Weighted clusters for a Kitaev–Heisenberg–Γ-type model on the martini lattice, K = (−1, −1), J = 0.5, Γ = −0.3

Spins 1/2 with Pauli matrices σ = (X, Y, Z) sit on the infinite martini lattice (a honeycomb lattice with every other site replaced by a triangle). Its 2D cell has four sites (A1 to A3, B), and B(−1,0) is B shifted by (−1,0) cells. Each cell's six bonds form two symmetry classes:
class 1, K₁ = −1: x-bond A1–A3; y-bond A1–A2; z-bond A2–A3 (making triangles)
class 2, K₂ = −1: x-bond A2–B; y-bond A3–B(−1,0); z-bond A1–B(0,−1) (making three-arm stars)
H = Σ K σᵞᵢσᵞⱼ + J Σ σᵢ·σⱼ + Γ Σ (σᵅᵢσᵝⱼ + σᵝᵢσᵅⱼ) counts each bond once, with J = 0.5 and Γ = −0.3. Here γ is the bond's own axis, and α and β are the other two. Bound the ground-state energy per site, e.

Bounds are rounded outwards (lower ones down, upper ones up). Gaps and percentages come from the printed numbers.

Let k₁, k₂ be the means of ⟨σᵞσᵞ⟩ over each class, c₁, c₂ those of ⟨σ·σ⟩ over each class and g₁, g₂ those of ⟨σᵅσᵝ + σᵝσᵅ⟩ over each class. Then e = −0.75 k₁ − 0.75 k₂ + 0.375 c₁ + 0.375 c₂ − 0.225 g₁ − 0.225 g₂. A symmetry that permutes the bonds' axes permutes X, Y and Z with them, by a rotation that includes time reversal if the permutation is odd. One bond is diagonal in Bell states, with levels −0.5, 1.5, 0.1, −1.1. Term by term, e ≥ −(3/2) × 1.1 = −1.6500.

Any state bounds e from above. These repeat a unit along the given cell vectors, perhaps with commuting or disjoint gates on top, so that interval arithmetic can evaluate them on the infinite lattice.
optimized unit | repeated by | e ≤
four unentangled spins | (1,0) (0,1) | −0.8 + 10⁻⁶
four spins with 6 commuting gates exp(−iθSᶻSᶻ), one a bond, in local axes | (1,0) (0,1) | −0.8487
one 16-site cluster | (2,0) (0,2) | −0.8616
one 16-site cluster joined by three 4-site gates | (2,0) (0,2) | −0.8784

For Anderson's cluster bound, spread one cell's total couplings, −3 for k₁, −3 for k₂, 1.5 for c₁, 1.5 for c₂, −0.9 for g₁ and −0.9 for g₂, over the matching terms in a cluster, to make an operator W. Averaged over its symmetry copies, ⟨W⟩ = 4e in the ground state, so e ≥ λ/4 for its lowest eigenvalue λ. The weights can be tuned, and other terms added with weights that cancel over equivalent places, since neither changes that average. These are four of 27 clusters tried with tuned weights, each the best trade-off of bound and simplicity in its size range, except II, picked as a weaker contrast:
I, A1 with its three neighbours and two further sites: A1, B(0,−1), A2, A3, A2(0,−1), A3(1,−1)
II, a class-1 triangle with its three neighbours: A1, A2, A3, B, B(−1,0), B(0,−1)
III, A1 with its three neighbours and four further sites: A1, B(0,−1), A2, A3, A2(0,−1), A3(1,−1), B, B(−1,0)
IV, A1 with its three neighbours and six further sites: A1, B(0,−1), A2, A3, A2(0,−1), A3(1,−1), B, B(−1,0), A2(−1,0), A3(1,0)

The table has certified lower bounds on e, with the number of free weights in brackets. The gap is from a row's best bound to the best trial state's energy, relative to that energy's magnitude, 0.8784.
cluster | sites | bonds by class | equal weights | tuned weights | added pair terms | added four-site terms | gap | seconds
I | 6 | 3+3 | −1.0555 | −1.0025 (6) | −0.9588 (31) | not run | 9.2% | 0.5
II | 6 | 3+3 | −1.0520 | none free | none free | none free | 20% | <0.1
III | 8 | 3+5 | −1.0024 | −0.9696 (9) | −0.9428 (69) | not run | 7.3% | 4
IV | 10 | 3+7 | −1.0423 | −0.9598 (12) | not run | not run | 9.3% | 4
On III, tuned weights close 26% of the gap from −1.0024 and added pair terms 22%.

Number the sites of IV from 1 to 10. Each row's terms share its weight evenly.
for | terms | equal weight | mean in a ground state of that W | tuned weight
k₁ | 1–3, 1–4 | −2 | 0.386 | −2.26
k₁ | 3–4 | −1 | 0.376 | −0.74
k₂ | 1–2 | −3/7 | 0.523 | −1.16
k₂ | 2–5, 2–6 | −6/7 | 0.484 | −0.66
k₂ | 3–7, 4–8 | −6/7 | 0.375 | −0.947
k₂ | 7–10, 8–9 | −6/7 | 0.837 | −0.233
c₁ | 1–3, 1–4 | 1 | −0.094 | 1.122
c₁ | 3–4 | 0.5 | −0.142 | 0.378
c₂ | 1–2 | 3/14 | 0.635 | 0.579
c₂ | 2–5, 2–6 | 3/7 | 0.068 | 0.227
c₂ | 3–7, 4–8 | 3/7 | 0.246 | 0.591
c₂ | 7–10, 8–9 | 3/7 | 0.715 | 0.103
g₁ | 1–3, 1–4 | −0.6 | 0.889 | −0.619
g₁ | 3–4 | −0.3 | 0.980 | −0.281
g₂ | 1–2 | −9/70 | 0.651 | −0.277
g₂ | 2–5, 2–6 | −9/35 | 1.121 | −0.186
g₂ | 3–7, 4–8 | −9/35 | 0.381 | −0.384
g₂ | 7–10, 8–9 | −9/35 | 1.783 | −0.053
Equal weights let k₂ be 0.375 on 3–7 but 0.837 on the equivalent 7–10. Tuning gives these two terms the weights −0.47 and −0.12, and both means become 0.528 in a mixture of the tuned W's lowest states. With these rounded weights, interval Cholesky factorization proves W ≥ −3.8389, so e ≥ −0.9598.

The best lower bound is the table's entry for III with added pair terms, whose certificate isn't printed. So −0.9428 ≤ e ≤ −0.8784, which is 0.0784 to 0.1428 below the unentangled state's −0.8. Diagonalizing 16 sites with periods (2,−2) (1,1) gives an uncertified −0.8932.
uncertified mean | optimum of cluster III | best trial state | difference × coefficient in e
k₁ | 0.3332 | 0.3207 | 0.0094
k₂ | 0.5212 | 0.4553 | 0.0494
c₁ | −0.1330 | −0.1457 | −0.0048
c₂ | 0.3049 | 0.2445 | −0.0227
g₁ | 0.6639 | 0.6744 | −0.0024
g₂ | 0.9643 | 0.8079 | 0.0352
The last column adds up to 0.0641, which differs from cluster III's gap of 0.0644 owing to rounding.

Retuning cluster III, without added terms, at other values of Γ gives these bounds, beside some of its uncertified means:
Γ | e ≥ | g₁ | g₂
−0.9 | −1.7953 | 0.91 | 1.04
−0.7 | −1.5058 | 0.87 | 1.03
−0.5 | −1.2266 | 0.81 | 1.00
−0.1 | −0.7776 | 0.32 | 0.42
0.1 | −0.7736 | −0.30 | −0.31
0.5 | −1.1960 | −0.73 | −1.01
Used as a trial state at another Γ, the original ground state has energy e + (0.75 g₁ + 0.75 g₂)(Γ + 0.3), which can't be below that row's bound. Since e ≤ −0.8784, Γ = −0.1 gives 0.75 g₁ + 0.75 g₂ ≥ (−0.7776 + 0.8784)/0.2 ≥ 0.504 and Γ = −0.9 gives 0.75 g₁ + 0.75 g₂ ≤ (−1.7953 + 0.8784)/(−0.6) ≤ 1.529.